Casimir bounds for Cu₄Cr₃ as a pair of butterflies sharing a wing tip

Sites 1, 3, 4, 5 are Cu²⁺ (s = 1/2); sites 2, 6, 7 are Cr³⁺ (s = 3/2). H = Σ J Sᵢ·Sⱼ over 10 bonds (model values, cm⁻¹):
J = 30 on 1–3, 1–4, 4–5
J = 20 on 1–2, 5–6
J = 10 on 2–3, 2–4, 4–6, 5–7, 6–7
Bound E₀, the lowest of its 1024 energies, by splitting H into solvable pieces.

Bounds are rounded outwards (lower ones down, upper ones up). Gaps, the slack and its shares come from the printed numbers.

If H is a sum of pieces, E₀ is at least the sum of their lowest eigenvalues. S(A) sums the spins on the sites A, so S(A)² = Σ s(s+1) + 2Σ Sᵢ·Sⱼ. Two such spins of sizes a and b, coupled to c (written a ⊗ b → c), have S(A)·S(B) = [c(c+1) − a(a+1) − b(b+1)]/2.

Minimizing each bond, E₀ ≥ −2×20×(1/2)×(3/2 + 1) − 3×30×(1/2)×(1/2 + 1) − 4×10×(1/2)×(3/2 + 1) − 10×(3/2)×(3/2 + 1) = −205. That would need S₄·S(1,2,5,6) = −2×0.75 − 2×1.25 = −4, below its minimum −2.5.

A star is a site with some of its neighbours. A linear program shares the couplings among stars:
  10 S₄·S(1,2,5,6) ≥ −10×(1/2)×(4 + 1) = −25
  20 S₁·S(2,3,4) ≥ −20×(1/2)×(5/2 + 1) = −35
  10 S₃·S(1,2) ≥ −10×(1/2)×(2 + 1) = −15
  20 S₅·S(4,6) ≥ −20×(1/2)×(2 + 1) = −30
  10 S₇·S(5,6) ≥ −10×(3/2)×(2 + 1) = −45
Pairs in several pieces get their full J: 20 + 10 = 30 on 1–3, 1–4, 4–5. So E₀ ≥ −25 − 35 − 15 − 30 − 45 = −150. No weights do better: ⟨Sᵢ·Sⱼ⟩ = −0.75 on 1–2, 1–3, 2–3, 2–4, 4–5, 4–6, 5–6, 5–7; −0.25 on 1–4; −3.75 on 6–7 obeys all such inequalities at this energy. But it makes S(5,6,7)² = 8.25 + 2×(−2×0.75 − 3.75) = −2.25, below its minimum 0.75.

Adding triangles:
  20 S₁·S(2,3,4) ≥ −20×(1/2)×(5/2 + 1) = −35
  10 S₄·S(1,2,5) ≥ −10×(1/2)×(5/2 + 1) = −17.5
  10 S₃·S(1,2) ≥ −10×(1/2)×(2 + 1) = −15
  5 S(4,5,6)² ≥ 5×(1/2)×(3/2) = 3.75
  5 S(5,6,7)² ≥ 5×(1/2)×(3/2) = 3.75
  10 S₄·S₅ ≥ −10×(1/2)×(1/2 + 1) = −7.5
Pairs in several pieces get their full J: 20 + 10 = 30 on 1–3, 1–4; 3×10 = 30 on 4–5; 2×10 = 20 on 5–6. Subtract the squares' s(s+1) terms, 15×0.75 + 15×3.75 = 67.5. So E₀ ≥ −35 − 17.5 − 15 + 3.75 + 3.75 − 7.5 − 67.5 = −135. Bicliques such as S(1,2)·S(3,4) gain nothing.

S(A)², S(B)² and S(A)·S(B) commute, so mixed pieces are solvable too, bonded or not:
  5 S(1,4)·S(2,3,5) + 8.75 S(1,4)² is least at 1 ⊗ 5/2 → 3/2: 5×(−3.5) + 8.75×2 = 0
  10 S₂·S(1,3) + 12.5 S(1,3)² is least at 3/2 ⊗ 1 → 1/2: 10×(−2.5) + 12.5×2 = 0
  5 S₂·S(1,4) + 6.25 S(1,4)² is least at 3/2 ⊗ 1 → 1/2: 5×(−2.5) + 6.25×2 = 0
  5 S(5,6,7)² ≥ 5×(1/2)×(3/2) = 3.75
  10 S₆·S(4,5) + 12.5 S(4,5)² is least at 3/2 ⊗ 1 → 1/2: 10×(−2.5) + 12.5×2 = 0
  −5 S₁·S₅ ≥ −5×(1/2)×(1/2) = −1.25
  −5 S₃·S₄ ≥ −5×(1/2)×(1/2) = −1.25
Pairs in several pieces get their full J: 10 + 2×5 = 20 on 1–2; 25 + 5 = 30 on 1–3, 4–5; 17.5 + 12.5 = 30 on 1–4; 5 − 5 = 0 on 1–5, 3–4; 2×5 = 10 on 2–4; 2×10 = 20 on 5–6. Subtract the squares' s(s+1) terms, 85×0.75 + 10×3.75 = 101.25. So E₀ ≥ 3.75 − 1.25 − 1.25 − 101.25 = −100.

Any state's mean energy bounds E₀ from above. A collinear state with 2, 6 down frustrates 1–3, 1–4, 4–5, 5–7 and gives −22.5 − 2×15 − 3×7.5 + 4×7.5 = −45. In a coupled state Sᵢ acts as gᵢS(A) (projection theorem), with g = 1 at first. Joining A to B adds the energy K times the product S(A)·S(B), where K = Σ J gᵢgⱼ over the bonds between them:
  Align S(1,3) to 1: g = 1/2, inner bonds 30×0.25 = 7.5.
  S₆ with S₇, 3/2 ⊗ 3/2 → 0: product (0 − 3.75 − 3.75)/2 = −3.75, K = 10, energy −37.5.
  S₄ with S₅, 1/2 ⊗ 1/2 → 0: product (0 − 0.75 − 0.75)/2 = −0.75, K = 30, energy −22.5.
  S(1,3) with S₂, 1 ⊗ 3/2 → 1/2: product (0.75 − 2 − 3.75)/2 = −2.5, K = 20×(1/2) + 10×(1/2) = 15, energy −37.5.
So E₀ ≤ 7.5 − 2×37.5 − 22.5 = −90, with S = 1/2 carried by S(1,2,3).

method | certified E₀ | relative gap to −94.440
10 bonds | ≥ −205.000 | 117%
+ 29 stars | ≥ −150.000 | 59%
+ 4 triangles | ≥ −135.000 | 43%
+ 2 bicliques | ≥ −135.000 | 43%
7 pieces as above | ≥ −100.000 | 5.9%
SDP, ⟨O†O⟩ ≥ 0 for O linear in the spins (21 moments, <0.1 s) | ≥ −127.448 | 35%
SDP, O quadratic (174 moments, <0.1 s) | ≥ −96.145 | 1.8%
collinear | ≤ −45.000 | 52%
coupled | ≤ −90.000 | 4.7%
diagonalization (blocks ≤ 46, <0.1 s) | −94.441 to −94.440 | 0

Uncertified ⟨Sᵢ·Sⱼ⟩ in the ground state (coupled state in brackets): −0.58 (−1.25) on 1–2, −0.20 (0.25) on 1–3, −0.31 (0.00) on 1–4, −0.79 (−1.25) on 2–3, −0.39 (0.00) on 2–4, −0.37 (−0.75) on 4–5, 0.05 (0.00) on 4–6, −0.80 (0.00) on 5–6, 0.44 (0.00) on 5–7, −3.37 (−3.75) on 6–7. The last split's slack, −94.44 + 100 = 5.56, divides among its pieces by how far their means in that state (from unrounded correlations) exceed their minima:
piece | mean | minimum | share
10 S₆·S(4,5) + 12.5 S(4,5)² | 2.03 | 0 | 37%
5 S(1,4)·S(2,3,5) + 8.75 S(1,4)² | 1.78 | 0 | 32%
5 S₂·S(1,4) + 6.25 S(1,4)² | 0.65 | 0 | 12%
−5 S₁·S₅ | −0.81 | −1.25 | 8%
−5 S₃·S₄ | −0.97 | −1.25 | 5%
5 S(5,6,7)² | 3.99 | 3.75 | 4%
10 S₂·S(1,3) + 12.5 S(1,3)² | 0.14 | 0 | 3%
Rounding makes the shares total 101%.

Diagonalization finds S = 1/2 for the ground state. It puts other total spins, led by 3/2, above −93.816, so at least 0.624 cm⁻¹ higher.